Vibrational levels v = 0 to 6 of ¹²⁸Te⁸¹Br

The ²Π state of ¹²⁸Te⁸¹Br, not rotating and with electron spin ignored, is modelled in cm⁻¹ on the whole line by

H = −0.6667 d²/dx² + V, V = 25840y² − 700y³ + 600y⁴ + 200y⁵ + 500y⁶, y = 1 − e⁻ˣ < 1.

Here x = 1.4(r − 2.489) for a bond length r in Å, and the reduced mass 49.562 u gives the kinetic coefficient K = 0.6667. V was fitted to CCSD(T)/def2-TZVPP energies from 2.29 to 2.79 Å (rms error 0.2 cm⁻¹ about its unrounded minimum) and made to keep a single well outside that range; the rounded numbers define H.

Enclose the eigenvalues E₀ < … < E₆. Could a single Morse curve have these 7 levels? All claims are about this model, not about experiment.

Bounds, including derived ones and any figure marked "at least", are rounded outwards (lower ones down, upper ones up). Unless stated otherwise, widths and differences come from the printed numbers.

A lower bound on E₆ from a trial function needs one on E₇ first. The Morse curve M = 25700(y − 0.0003)² − 1 lies under V, since V − M ≈ 0.9977 + 15.42y + 140y² − 700y³ + 600y⁴ + 200y⁵ + 500y⁶ is never negative for y ≤ 1 (Sturm's theorem). Its levels, 261.7167(v + ½) − 0.6667(v + ½)² − 1, are lower bounds by the min–max principle: E₀ ≥ 129.6, E₁ ≥ 390.0, E₂ ≥ 649.1, E₃ ≥ 906.8, E₄ ≥ 1163.2, E₅ ≥ 1418.2, E₆ ≥ 1671.9 and E₇ ≥ 1924.3.

As trial functions take φ_v = exp(−(196.4 − v)x − 197e⁻ˣ) L_v^(392.8 − 2v)(394e⁻ˣ), with L a Laguerre polynomial. They are the eigenfunctions of a Morse curve close to 25874(y − 0.000508)², and their mean energies ε and variances σ² are rational. Kato's inequalities, ε − σ²/(β − ε) ≤ E_v ≤ ε + σ²/(ε − α) for E_(v−1) ≤ α < ε < β ≤ E_(v+1), pass each level's best bound so far to its neighbour. Going down, the first step is 1678.01203 − 6.5857/(1924.3 − 1678.01203) for E₆. Going up from E₀ ≤ 131.0982, the first step is 392.25990 + 2.512/261.1617 for E₁.

v | ε | σ² | lower | upper
0 | 131.09812 | 1.160 | 131.0936 | 131.0982
1 | 392.25990 | 2.512 | 392.2502 | 392.2696
2 | 652.08275 | 2.507 | 652.0730 | 652.0925
3 | 910.56805 | 2.077 | 910.5599 | 910.5761
4 | 1167.71714 | 2.087 | 1167.7089 | 1167.7253
5 | 1423.53137 | 3.3411 | 1423.5182 | 1423.5445
6 | 1678.01203 | 6.5857 | 1677.9852 | 1678.0380

Lehmann's method uses all functions at once: if (H − λ)(H − 1924.3) is negative on a j-dimensional space, at least j levels lie between λ and 1924.3, and as at most 7 lie below that, E_(7−j) > λ. Take exp(−(190.4 + k)x − 197e⁻ˣ) for k = 0, …, N − 1, which span φ₀ to φ₆ at N = 7. With Ritz values from above, the widths for some of the levels, in parts per million of the fundamental (261.2 cm⁻¹), are as follows. The first row is the table above, and the others are taken before rounding. Only the first row's time includes optimizing the exponents.

functions | E₀ | E₁ | E₃ | E₄ | E₅ | E₆ | time
one each | 18 | 74 | 62 | 63 | 100 | 200 | 800 ms
N = 7 | <0.001 | <0.001 | 0.83 | 7.5 | 19 | 84 | 8 ms
N = 11 | <0.001 | <0.001 | <0.001 | <0.001 | <0.001 | 0.0022 | 10 ms
N = 15 | <0.001 | <0.001 | <0.001 | <0.001 | <0.001 | <0.001 | 10 ms

For v = 2 and 3, ε is provably below E_v (by up to 0.00095), so the mean alone would have been a false upper bound. The best of these enclosures for ¹²⁸Te⁸¹Br, rounded outwards, are:

v | E_v | E_v − 2E_(v−1) + E_(v−2)
0 | [131.09384, 131.09385] | –
1 | [392.25914, 392.25915] | –
2 | [652.08370, 652.08371] | [−1.34076, −1.34072]
3 | [910.56899, 910.56900] | [−1.33929, −1.33925]
4 | [1167.71645, 1167.71646] | [−1.33785, −1.33781]
5 | [1423.52750, 1423.52751] | [−1.33643, −1.33639]
6 | [1678.00353, 1678.00354] | [−1.33504, −1.33500]

A Morse spectrum has equal second differences, so these levels are not one. Extrapolating it from the lowest three gives 15E₂ − 24E₁ + 10E₀ for v = 6. That lies in [1677.97430, 1677.97479], and is too low by at least 0.028 cm⁻¹.

Gaps and ratios use the printed bounds unless stated. Intermediate decimals and uncertified values are each rounded from full precision.